How much frustration a ferromagnet on a bond-depleted face-centred cubic lattice survives, J = (−1, −1, J₃, −1)

Spins 1/2 sit on an infinite face-centred cubic lattice with 1/6 of its bonds removed. Its 3D cell has four sites (A1 to A4), and A3(0,1,0) is A3 shifted by (0,1,0) cells. Each cell's 20 bonds form four symmetry classes:
class 1, J₁ = −1: A1–A3(0,1,0), A2–A4(−1,0,0) (making dimers)
class 2, J₂ = −1: A1–A3, A2–A4 (making dimers)
class 3, J₃ > 0: A1–A2(1,0,0), A1–A2(1,0,1), A1–A4(0,1,0), A1–A4(0,1,1), A2–A3(0,1,0), A2–A3(0,1,−1), A3–A4(−1,0,0), A3–A4(−1,0,1) (making one-dimensional strands)
class 4, J₄ = −1: A1–A2, A1–A2(0,0,1), A1–A4, A1–A4(0,0,1), A2–A3, A2–A3(0,0,−1), A3–A4, A3–A4(0,0,1) (making one-dimensional strands)
H = Σ J Sᵢ·Sⱼ counts each bond once, with ħ = 1. Bound J₃*, the largest J₃ at which the fully polarized state is a ground state.

Bounds are rounded outwards (lower ones down, upper ones up), and a tiny safety margin can shift even round values. Gaps and percentages come from the printed bounds.

Let p₁, p₂, p₃, p₄ average the singlet projector Π = 1/4 − S·S by class. A cell's energy exceeds the polarized state's by 2p₁ + 2p₂ − 8J₃p₃ + 8p₄. Three spins obey aΠ₁₂ + bΠ₂₃ ≥ Π₁₃/(1/a + 1/b) for a, b > 0, like conductances in series. The path A1–A4–A2(1,0,0) spans a class-3 bond. Sharing each ferromagnetic coupling among that path's symmetry copies gives 1/4 to its one class-1 bond and 1 to its one class-4 bond. So J₃* ≥ 1/(4 + 1) = 1/5.

To test magnons of long wavelength, tilt the spins by small angles proportional to u = 0, 0, 1, 1 on A1, A2, A3, A4, growing by 7, 0 and 0 per cell along the axes. A bond's Π is then proportional to (Δu)², and by class Σ(Δu)² is 1² + 6² = 37, 2 × 1² = 2, 4 × 1² + 4 × 7² = 200 and 4 × 1² = 4. So J₃* ≤ (37 + 2 + 4)/200 = 43/200 = 0.215.

Each of these optimized states lies below the polarized one for J₃ over its entry, by interval arithmetic.
state | J₃* ≤
16 unentangled spins, repeated by (2,0,0) (0,2,0) (0,0,1), with p₃ = 0.25 | 0.220
one 16-site cluster, repeated by (2,0,0) (0,2,0) (0,0,1), with p₃ = 0.25 | 0.216
one 16-site cluster joined by four 4-site gates, repeated by (2,0,0) (0,2,0) (0,0,1), with p₃ = 0.25 | 0.216
A search for compact bound states of two, three or four magnons found none that beats one magnon.

Spread the coefficients of 2p₁ + 2p₂ − 8J₃p₃ + 8p₄ over a cluster to make an operator W, perhaps with added terms whose weights cancel over equivalent places. If W ≥ 0, then summing its symmetry copies shows that no state lies below the polarized one, so J₃* ≥ J₃. Here are five of 46 clusters tried with tuned weights, each the best trade-off of bound and simplicity in its size range, except V, picked as a weaker contrast:
I, A1 with five of its ten neighbours: A1, A3(0,1,0), A2, A2(0,0,1), A4, A4(0,0,1)
II, a tetrahedron with four of its 20 neighbours: A1, A2, A3, A4, A1(0,−1,0), A2(1,0,0), A3(0,1,0), A4(−1,0,0)
III, a class-1 bond with nine of its 14 neighbours: A1, A3(0,1,0), A1(0,1,0), A4(0,1,0), A4(0,1,1), A2(0,1,0), A2(0,1,1), A2, A2(0,0,1), A4, A4(0,0,1)
IV, a class-3 square with nine of its 25 neighbours: A1, A2(1,0,0), A1(0,0,−1), A4(0,1,0), A4, A2, A2(1,1,0), A3(1,1,0), A3(1,1,−1), A3(0,1,0), A3(0,1,−1), A1(0,1,0), A1(0,1,−1)
V, a square with nine of its 24 neighbours: A1, A2, A1(0,0,−1), A2(1,0,0), A4, A3, A3(0,0,−1), A3(1,0,0), A3(1,0,−1), A4(0,0,1), A4(0,0,−1), A2(0,0,1), A2(0,0,−1)
The table has the best J₃ at which a search by Newton's method certified each, to 0.001, with the number of free weights in brackets.
cluster | sites | equal weights | tuned weights | added pair terms | added four-site terms | gap relative to 0.215 | seconds
I | 6 | 0.181 | 0.199 (1) | 0.199 (2) | none free | 7.4% | 0.3
II | 8 | 0.199 | none free | none free | none free | 7.4% | 0.5
III | 11 | 0.166 | 0.199 (8) | 0.199 (15) | not run | 7.4% | 5
IV | 13 | 0.075 | 0.203 (12) | 0.204 (24) | not run | 5.1% | 32
V | 13 | 0.090 | 0.199 (12) | 0.199 (23) | not run | 7.4% | 22

At J₃ = 0.2, number the sites of IV from 1 to 13 and share out these weights evenly:
Π, class 1, total 2: 0.99 over 1–10, 3–11; 0.52 over 2–5; 0.49 over 4–7
Π, class 2, total 2: 1.14 over 5–6; 0.86 over 10–12, 11–13
Π, class 3, total −1.6: −0.42 over 1–2, 2–3; −0.44 over 1–4, 3–4; 0.03 over 2–8, 2–9; −0.11 over 4–8, 4–9; −0.38 over 6–10, 6–11; −0.28 over 7–12, 7–13
Π, class 4, total 8: 2.09 over 1–5, 3–5; 1.75 over 1–6, 3–6; 2.2 over 4–10, 4–11; 1.29 over 4–12, 4–13; 0.67 over 7–8, 7–9
Interval Cholesky factorization proves W ≥ 0.0057 outside the polarized multiplet, where it vanishes, so J₃* ≥ 0.2. The table's 0.203 comes from a separate certificate at that J₃, with the weights tuned to seven decimals.

The best lower bound is the table's entry for IV with added pair terms, whose certificate isn't printed. So 0.204 ≤ J₃* ≤ 0.215. Cluster IV closes 27% of the distance from 0.2 to 0.215. No state tried beats the single magnon's 0.215, but the bounds leave room for one.